# A lower bound from local energies: 7 electrons in 6 orbitals of the radical C=C[NH] with its C1–C2 bond stretched to 1.85 Å

The radical C₂H₄N (SMILES C=C[NH], with its heavy atoms numbered from the left), with its C1–C2 bond stretched from 1.39 to 1.85 Å. Bond lengths in Å: C2–N 1.30. We keep 7 electrons in 6 atom-centred combinations of ROHF/cc-pVDZ orbitals of the doublet, and freeze the other 16. They are 1 = sp(N), 2 = p(C2), 3 = p(N), 4 = sp(C1→C2), 5 = sp(C2→C1), 6 = p(C1). Only the Coulomb integrals (pp|qq) and the larger exchange integrals (pq|pq) are kept, and the mean field of the others is included in h. Off-diagonal elements of h that are smaller than 30 millihartree are dropped.

H = Σ h_pq E_pq + ½ Σ (pq|rs) (E_pq E_rs − δ_qr E_ps), where E_pq = a†_p↑ a_q↑ + a†_p↓ a_q↓. It is defined by these rounded integrals, in units of 5 millihartree, with h_pq = h_qp and (pq|rs) = (qp|rs) = (rs|pq). Any others are zero.
h11 = −580, h22 = −497, h33 = −553, h44 = −465, h55 = −537, h66 = −397, h14 = −7, h15 = 23, h23 = −31, h26 = −14, h45 = −53
(11|11) = 154, (11|22) = 63, (11|33) = 127, (11|44) = 38, (11|55) = 59, (11|66) = 33, (22|22) = 123, (22|33) = 71, (22|44) = 63, (22|55) = 117, (22|66) = 51, (33|33) = 142, (33|44) = 42, (33|55) = 65, (33|66) = 36, (44|44) = 144, (44|55) = 84, (44|66) = 108, (55|55) = 150, (55|66) = 63, (66|66) = 111
(13|13) = 15, (25|25) = 11, (46|46) = 10

Proved bounds are rounded outwards, and the gaps between them come from the printed numbers. Means, estimates and other approximate numbers below are rounded one at a time, so a list of them can miss its exact total in the last digit, and one that shows as zero may just be small. The bounds and gains that are used to compare choices come from unrounded coefficients, so a proof with rounded ones can differ from them. Choices that are combined are tuned again together, so their gains do not simply add.

The aim is to bound the lowest energy E with four up and three down electrons from below, using only a guess at the sizes of the ground state's amplitudes.

## A trial state

For an upper bound use a Gutzwiller state ψ. Start from the determinant with these molecular orbitals, given as unnormalized combinations of orbitals 1 to 6:
two electrons in each of (10, 0, 0, 1, −1, 0), (0, 11, 20, 0, 0, 7) and (0, 0, 0, 5, 4, 0)
one up electron in (0, 0, −7, 0, 0, 20)
Expand it in occupations of the original orbitals, and multiply each term by g_p for every doubly occupied p, with g = (0.7, 0.95, 0.4, 0.65, 0.9, 0.3).
Let z1 be the number of electrons in orbital 1 minus one, m1 its up electrons minus its down electrons, and so on. Summing exactly over the determinants of ψ gives, after rounding,
⟨z⟩ ≈ (0.94, −0.12, 0.12, 0.07, −0.01, 0.00)
⟨z²⟩ ≈ (0.94, 0.31, 0.29, 0.38, 0.38, 0.03)
The off-diagonal elements of h contribute −173.12 to its energy and the rest of H −2094.59, both rounded up, so E ≤ −2267.71.

## One square for each pair of determinants

Choose any positive number u_I for each determinant I. If H connects I and J by the element t, take the vector v = u_J |I⟩ ± u_I |J⟩, with the sign of t. The nonnegative operator |t| v v†/(u_I u_J) has that same element, and has |t| u_J/u_I and |t| u_I/u_J on its diagonal. Subtracting one of these for every such pair leaves a diagonal operator, with the values
e_I = H_II − Σ_J |H_IJ| u_J/u_I, summed over J ≠ I.
So E is at least the lowest of these local energies, which is Barta's inequality. The off-diagonal elements of H are the h_pq, for an electron that moves between p and q, and the exchange integrals (pq|pq), for two opposite spins that change places or a pair that moves. Measure the local energies from −2151, the lowest H_II, and write a determinant by what each orbital holds.

Taking every u = 1 gives Gershgorin's bound.

The lowest local energies are those of these determinants, and of any with the same sum:
|2↓↑↑↓↑⟩: 0 − 2·53 − 2·31 − 2·14 − 23 − 7 = −226
|2↑↓↑↓↑⟩: 11 − 2·53 − 2·31 − 23 − 11 − 7 = −198
|2↓↑↓↑↑⟩: 21 − 2·53 − 2·31 − 2·14 − 23 − 11 − 10 − 7 = −226
So E ≥ −2151 − 226 = −2377. The mean local energy, weighted by u², is about 5.65.
That mean is the energy of u itself when the signs are ignored, so no choice of u can give a bound above it.

## Improving the guess

Raising u for a determinant raises its own local energy and lowers its neighbours'. So u should grow where the local energy is lowest. Take u to be a product of factors g^f, like a Jastrow factor, where each f is a simple function of the occupations. These are the families to try:
- each orbital's charge: z1, z2, z3, z4, z5, z6
- Gutzwiller factors: z1², z2², z3², z4², z5², z6²
- each orbital's spin: m1, m2, m3, m4, m5, m6
- spins across the strong hops: m1 m5, m2 m3, m4 m5
- charges across the strong hops: z1 z5, z2 z3, z4 z5
- both ends of a strong hop charged: z1² z5², z2² z3², z4² z5²
- other pairs of charges: z1 z2, z1 z3, z2 z4, z2 z5, z3 z5, z4 z6
- other coupled spins: m1 m3, m1 m4, m2 m5, m2 m6, m4 m6
A family is promising if it accounts for much of the variation in the local energy. So each round shows the share of its variance, weighted by u², that a least-squares fit gains from the family. But the bound depends only on the lowest local energies, so a family helps only if it tells those determinants from their neighbours. The last column is the lowest local energy with that family added, when all the g are tuned to make it highest (computed, not proved). We take the best by that column, for up to four rounds. After each choice we tune the g with a preference for values near 1, round them, and then adjust them in steps of 0.01 to raise the bound. That preference, as well as the rounding, can leave the bound below the value in the table.

## Round 1

| family | share of the variance | lowest local energy |
| --- | --- | --- |
| each orbital's charge | 56% | −205.8 |
| Gutzwiller factors | 14% | −198.9 |
| each orbital's spin | 0% | −204.6 |
| spins across the strong hops | 9% | −194.7 |
| charges across the strong hops | 12% | −206.7 |
| both ends of a strong hop charged | 5% | −194.1 |
| other pairs of charges | 22% | −226.0 |
| other coupled spins | 1% | −203.4 |

Take both ends of a strong hop charged. Tuning, rounding and adjusting the g gives
u = 0.78^(z1² z5²) · 0.67^(z2² z3²) · 1.15^(z4² z5²)

The lowest local energies are those of these determinants, and of any with the same sum, where the ratios are shown rounded:
|2↓↑↑↓↑⟩: 0 − 106·0.897 − 58·1.000 − 62·0.670 ≈ −194.62
|2↓↑↓↑↑⟩: 21 − 106·0.897 − 79·1.000 − 62·0.670 ≈ −194.62
|↑02↑↓2⟩: 98 − 90·1.4925 − 106·1.1500 − 46·0.7800 ≈ −194.11
So E ≥ −2151 − 194.63 = −2345.63. The mean local energy, weighted by u², is about 3.57.

## Round 2

| family | share of the variance | lowest local energy |
| --- | --- | --- |
| each orbital's charge | 56% | −178.0 |
| Gutzwiller factors | 10% | −171.2 |
| each orbital's spin | 1% | −184.4 |
| spins across the strong hops | 8% | −171.4 |
| charges across the strong hops | 16% | −185.1 |
| other pairs of charges | 22% | −184.2 |
| other coupled spins | 1% | −187.7 |

Take Gutzwiller factors. Tuning, rounding and adjusting the g gives
u = 0.78^(z1² z5²) · 1.2^(z2² z3²) · 3.73^(z4² z5²) · 1.19^(z1²) · 0.87^(z2²) · 0.68^(z3²) · 0.5^(z4²) · 0.58^(z5²) · 0.96^(z6²)

The lowest local energies are those of these determinants, and of any with the same sum, where the ratios are shown rounded:
|↓↑22↑0⟩: 64 − 46·2.0081 − 53·1.1600 − 31·1.2794 − 7·2.3800 − 14·1.0875 − 10·1.0000 ≈ −171.40
|↑↑22↓0⟩: 75 − 46·2.0081 − 53·1.1600 − 31·1.2794 − 21·1.0000 − 7·2.3800 − 14·1.0875 ≈ −171.40
|↑02022⟩: 79 − 106·0.9245 − 62·1.4086 − 28·0.9978 − 21·1.0000 − 23·0.5501 − 7·0.4977 ≈ −171.40
So E ≥ −2151 − 171.41 = −2322.41. The mean local energy, weighted by u², is about −1.42.

## Round 3

| family | share of the variance | lowest local energy |
| --- | --- | --- |
| each orbital's charge | 54% | −164.9 |
| each orbital's spin | 1% | −168.6 |
| spins across the strong hops | 7% | −166.4 |
| charges across the strong hops | 22% | −160.2 |
| other pairs of charges | 17% | −148.9 |
| other coupled spins | 1% | −165.7 |

Take other pairs of charges. Tuning, rounding and adjusting the g gives
u = 0.98^(z1² z5²) · 2.45^(z2² z3²) · 2.57^(z4² z5²) · 1.22^(z1²) · 0.61^(z2²) · 0.45^(z3²) · 0.55^(z4²) · 0.56^(z5²) · 0.68^(z6²) · 1.07^(z1 z2) · 1.2^(z1 z3) · 0.92^(z2 z4) · 0.89^(z2 z5) · 1.09^(z3 z5) · 0.7^(z4 z6)

The lowest local energies are those of these determinants, and of any with the same sum, where the ratios are shown rounded:
|↑↓2↑↓↑⟩: 36 − 53·0.863 − 31·1.356 − 53·0.726 − 28·1.016 − 23·0.737 − 23·0.608 ≈ −149.64
|↑↑2↑↓↓⟩: 57 − 53·0.863 − 31·1.356 − 53·0.726 − 28·1.016 − 21·1.000 − 23·0.737 − 23·0.608 ≈ −149.64
|20↑202⟩: 214 − 106·1.90366 − 28·3.80930 − 46·0.69869 − 31·0.74116 ≈ −149.56
So E ≥ −2151 − 149.64 = −2300.64. The mean local energy, weighted by u², is about −26.74.

## Round 4

| family | share of the variance | lowest local energy |
| --- | --- | --- |
| each orbital's charge | 65% | −132.6 |
| each orbital's spin | 1% | −145.5 |
| spins across the strong hops | 8% | −144.4 |
| charges across the strong hops | 45% | −138.1 |
| other coupled spins | 1% | −144.8 |

Take each orbital's charge. Tuning, rounding and adjusting the g gives
u = 0.87^(z1² z5²) · 1.34^(z2² z3²) · 1.72^(z4² z5²) · 1.06^(z1²) · 0.94^(z2²) · 0.49^(z3²) · 0.64^(z4²) · 0.76^(z5²) · 0.4^(z6²) · 1.25^(z1 z2) · 0.69^(z1 z3) · 1.29^(z2 z4) · 1.39^(z2 z5) · 1.19^(z3 z5) · 0.62^(z4 z6) · 2.43^(z1) · 0.61^(z2) · 1.32^(z3) · 0.82^(z4) · 0.79^(z5) · 0.79^(z6)

The lowest local energies are those of these determinants, and of any with the same sum, where the ratios are shown rounded:
|2↓↑↑↓↑⟩: 0 − 53·0.7555 − 53·0.7012 − 31·0.7372 − 31·0.5167 − 14·0.3896 − 23·0.2331 − 14·0.3629 − 7·0.2037 ≈ −133.40
|2↓↑↓↑↑⟩: 21 − 53·0.7555 − 53·0.7012 − 31·0.7372 − 21·1.0000 − 31·0.5167 − 14·0.3896 − 23·0.2331 − 14·0.3629 − 7·0.2037 ≈ −133.40
|20220↑⟩: 140 − 106·1.4618 − 62·1.4980 − 46·0.4183 − 14·0.4588 ≈ −133.49
So E ≥ −2151 − 133.5 = −2284.5. The mean local energy, weighted by u², is about −79.75.

## Where the slack is

The bound is about 16.79 below the upper bound. In ψ the squares account for 9.92 of that, and local energies above the lowest for 6.86. Rounding accounts for the remaining 0.01. A perfect u would give about −2270.20 (computed, not proved), which is the lowest energy if every off-diagonal element of H is made negative. The rest of the way to E is the price of ignoring the signs, which can't all be favourable around every loop of moves.

## Result

So −2284.50 ≤ E ≤ −2267.71 is proved for this Hamiltonian. The window is 16.79 wide (about 84 millihartree). Diagonalizing in floating point gives E ≈ −2270.12, which isn't part of the proof.

# The same method for 7 electrons in 6 orbitals of the radical C=C[NH] with its C1–C2 bond stretched to 2.20 Å

The radical C₂H₄N (SMILES C=C[NH], with its heavy atoms numbered from the left), with its C1–C2 bond stretched from 1.39 to 2.20 Å. Bond lengths in Å: C2–N 1.30. We keep 7 electrons in 6 atom-centred combinations of ROHF/cc-pVDZ orbitals of the doublet, and freeze the other 16. They are 1 = sp(N), 2 = p(C2), 3 = p(N), 4 = sp(C1→C2), 5 = sp(C2→C1), 6 = p(C1). Only the Coulomb integrals (pp|qq) and the larger exchange integrals (pq|pq) are kept, and the mean field of the others is included in h. Off-diagonal elements of h that are smaller than 30 millihartree are dropped.

H = Σ h_pq E_pq + ½ Σ (pq|rs) (E_pq E_rs − δ_qr E_ps), where E_pq = a†_p↑ a_q↑ + a†_p↓ a_q↓. It is defined by these rounded integrals, in units of 5 millihartree, with h_pq = h_qp and (pq|rs) = (qp|rs) = (rs|pq). Any others are zero.
h11 = −576, h22 = −478, h33 = −546, h44 = −425, h55 = −507, h66 = −369, h14 = −8, h15 = 24, h23 = −31, h26 = −8, h45 = −33
(11|11) = 155, (11|22) = 63, (11|33) = 128, (11|44) = 35, (11|55) = 58, (11|66) = 30, (22|22) = 122, (22|33) = 71, (22|44) = 55, (22|55) = 112, (22|66) = 44, (33|33) = 143, (33|44) = 38, (33|55) = 65, (33|66) = 32, (44|44) = 130, (44|55) = 70, (44|66) = 104, (55|55) = 137, (55|66) = 54, (66|66) = 110
(13|13) = 15, (25|25) = 10, (46|46) = 9

The aim is to bound the lowest energy E with four up and three down electrons from below, using only a guess at the sizes of the ground state's amplitudes.

## A trial state

For an upper bound use a Gutzwiller state ψ. Start from the determinant with these molecular orbitals, given as unnormalized combinations of orbitals 1 to 6:
two electrons in each of (25, 0, 0, 3, −3, 0), (0, 14, 25, 0, 0, 2) and (−1, 0, 0, 50, 38, 0)
one up electron in (0, 2, −5, 0, 0, 50)
Expand it in occupations of the original orbitals, and multiply each term by g_p for every doubly occupied p, with g = (0.7, 0.9, 0.45, 0.5, 0.8, 0.65).
Summing exactly over the determinants of ψ gives, after rounding,
⟨z⟩ ≈ (0.93, −0.14, 0.14, 0.05, 0.02, 0.00)
⟨z²⟩ ≈ (0.93, 0.31, 0.31, 0.29, 0.31, 0.01)
The off-diagonal elements of h contribute −130.87 to its energy and the rest of H −2032.42, both rounded up, so E ≤ −2163.29.

## One square for each pair of determinants

The off-diagonal elements of H are the h_pq, for an electron that moves between p and q, and the exchange integrals (pq|pq), for two opposite spins that change places or a pair that moves. Measure the local energies from −2083, the lowest H_II, and write a determinant by what each orbital holds.

Taking every u = 1 gives Gershgorin's bound.

The lowest local energies are those of these determinants, and of any with the same sum:
|2↓↑↑↓↑⟩: 0 − 2·33 − 2·31 − 3·8 − 24 = −176
|2↑↓↑↓↑⟩: 10 − 2·33 − 2·31 − 24 − 10 − 8 = −160
|2↓↑↓↑↑⟩: 19 − 2·33 − 2·31 − 3·8 − 24 − 10 − 9 = −176
So E ≥ −2083 − 176 = −2259. The mean local energy, weighted by u², is about 29.75.

## Improving the guess

Take u to be a product of factors g^f, like a Jastrow factor, where each f is a simple function of the occupations. These are the families to try:
- each orbital's charge: z1, z2, z3, z4, z5, z6
- Gutzwiller factors: z1², z2², z3², z4², z5², z6²
- each orbital's spin: m1, m2, m3, m4, m5, m6
- spins across the strong hops: m1 m5, m2 m3, m4 m5
- charges across the strong hops: z1 z5, z2 z3, z4 z5
- both ends of a strong hop charged: z1² z5², z2² z3², z4² z5²
- other pairs of charges: z1 z2, z1 z3, z2 z4, z2 z5, z3 z5, z4 z6
- other coupled spins: m1 m3, m1 m4, m2 m5, m2 m6, m4 m6
The last column is the lowest local energy with that family added, when all the g are tuned to make it highest (computed, not proved).

## Round 1

| family | share of the variance | lowest local energy |
| --- | --- | --- |
| each orbital's charge | 55% | −154.9 |
| Gutzwiller factors | 16% | −150.6 |
| each orbital's spin | 0% | −160.9 |
| spins across the strong hops | 6% | −146.4 |
| charges across the strong hops | 7% | −158.5 |
| both ends of a strong hop charged | 6% | −144.5 |
| other pairs of charges | 28% | −176.0 |
| other coupled spins | 1% | −158.8 |

Take both ends of a strong hop charged. Tuning, rounding and adjusting the g gives
u = 0.72^(z1² z5²) · 0.66^(z2² z3²) · 1.18^(z4² z5²)

The lowest local energies are those of these determinants, and of any with the same sum, where the ratios are shown rounded:
|2↓↑↑↓↑⟩: 0 − 66·0.8496 − 48·1.0000 − 62·0.6600 ≈ −144.99
|2↓↑↓↑↑⟩: 19 − 67·1.0000 − 66·0.8496 − 62·0.6600 ≈ −144.99
|↑02022⟩: 74 − 78·1.51515 − 90·0.84746 − 19·1.00000 − 8·0.61017 ≈ −144.33
So E ≥ −2083 − 145 = −2228. The mean local energy, weighted by u², is about 27.54.

## Round 2

| family | share of the variance | lowest local energy |
| --- | --- | --- |
| each orbital's charge | 55% | −130.7 |
| Gutzwiller factors | 11% | −127.1 |
| each orbital's spin | 1% | −137.4 |
| spins across the strong hops | 5% | −128.5 |
| charges across the strong hops | 9% | −137.9 |
| other pairs of charges | 29% | −136.5 |
| other coupled spins | 1% | −139.3 |

Take Gutzwiller factors. Tuning, rounding and adjusting the g gives
u = 0.65^(z1² z5²) · 1.19^(z2² z3²) · 2.17^(z4² z5²) · 1.17^(z1²) · 0.91^(z2²) · 0.65^(z3²) · 0.63^(z4²) · 0.84^(z5²) · 0.87^(z6²)

The lowest local energies are those of these determinants, and of any with the same sum, where the ratios are shown rounded:
|22↑↑0↓⟩: 49 − 48·1.5654 − 33·1.1538 − 31·0.7143 − 19·1.0000 − 8·1.7976 − 8·0.9560 ≈ −127.39
|22↑200⟩: 57 − 66·1.33970 − 48·0.72138 − 31·0.71429 − 16·1.26310 − 19·1.00000 ≈ −127.40
|↑02022⟩: 74 − 62·1.4207 − 66·0.8708 − 19·1.0000 − 16·1.0614 − 24·0.6419 − 8·0.5563 ≈ −127.39
So E ≥ −2083 − 127.4 = −2210.4. The mean local energy, weighted by u², is about 20.20.

## Round 3

| family | share of the variance | lowest local energy |
| --- | --- | --- |
| each orbital's charge | 54% | −120.8 |
| each orbital's spin | 1% | −125.0 |
| spins across the strong hops | 4% | −124.9 |
| charges across the strong hops | 13% | −119.5 |
| other pairs of charges | 27% | −107.6 |
| other coupled spins | 0% | −124.7 |

Take other pairs of charges. Tuning, rounding and adjusting the g gives
u = 0.9^(z1² z5²) · 3.52^(z2² z3²) · 1.71^(z4² z5²) · 1.35^(z1²) · 0.5^(z2²) · 0.39^(z3²) · 0.63^(z4²) · 0.69^(z5²) · 0.58^(z6²) · 1.06^(z1 z2) · 1.31^(z1 z3) · 0.82^(z2 z4) · 0.84^(z2 z5) · 1.2^(z3 z5) · 0.56^(z4 z6)

The lowest local energies are those of these determinants, and of any with the same sum, where the ratios are shown rounded:
|2↓↑↑↓↑⟩: 0 − 66·0.6690 − 31·0.8483 − 31·0.5554 − 24·0.5111 − 8·0.4667 − 8·0.3074 − 8·0.2736 ≈ −108.32
|↑↓2↑↓↑⟩: 38 − 31·1.28205 − 33·0.89200 − 24·0.91520 − 33·0.61945 − 24·0.76795 − 16·1.02080 ≈ −108.35
|↑↑2↑↓↓⟩: 57 − 31·1.28205 − 33·0.89200 − 24·0.91520 − 33·0.61945 − 19·1.00000 − 24·0.76795 − 16·1.02080 ≈ −108.35
So E ≥ −2083 − 108.35 = −2191.35. The mean local energy, weighted by u², is about −14.91.

## Round 4

| family | share of the variance | lowest local energy |
| --- | --- | --- |
| each orbital's charge | 61% | −93.3 |
| each orbital's spin | 1% | −105.5 |
| spins across the strong hops | 7% | −105.3 |
| charges across the strong hops | 38% | −99.6 |
| other coupled spins | 1% | −105.5 |

Take each orbital's charge. Tuning, rounding and adjusting the g gives
u = 0.7^(z1² z5²) · 1.33^(z2² z3²) · 1.36^(z4² z5²) · 1.15^(z1²) · 0.88^(z2²) · 0.55^(z3²) · 0.68^(z4²) · 0.94^(z5²) · 0.29^(z6²) · 1.24^(z1 z2) · 0.71^(z1 z3) · 1.23^(z2 z4) · 1.3^(z2 z5) · 1.18^(z3 z5) · 0.55^(z4 z6) · 2.3^(z1) · 0.61^(z2) · 1.26^(z3) · 0.86^(z4) · 0.83^(z5) · 0.8^(z6)

The lowest local energies are those of these determinants, and of any with the same sum, where the ratios are shown rounded:
|↓↑22↑0⟩: 61 − 24·1.71589 − 31·0.95276 − 33·0.86585 − 8·2.36676 − 24·0.61722 − 8·1.76620 − 9·0.86533 ≈ −93.95
|↑↑22↓0⟩: 71 − 24·1.71589 − 31·0.95276 − 33·0.86585 − 8·2.36676 − 24·0.61722 − 8·1.76620 − 10·1.00000 − 9·0.86533 ≈ −93.95
|2↓↑20↑⟩: 72 − 66·1.5860 − 31·0.6819 − 31·0.6077 − 48·0.3507 − 8·0.4151 − 8·0.1569 ≈ −94.06
So E ≥ −2083 − 94.07 = −2177.07. The mean local energy, weighted by u², is about −51.70.

## Where the slack is

The bound is about 13.78 below the upper bound. In ψ the squares account for 9.17 of that, and local energies above the lowest for 4.60. Rounding accounts for the remaining 0.01. A perfect u would give about −2166.21 (computed, not proved), which is the lowest energy if every off-diagonal element of H is made negative. The rest of the way to E is the price of ignoring the signs, which can't all be favourable around every loop of moves.

## Result

So −2177.07 ≤ E ≤ −2163.29 is proved for this Hamiltonian. The window is 13.78 wide (about 69 millihartree). Diagonalizing in floating point gives E ≈ −2166.09, which isn't part of the proof.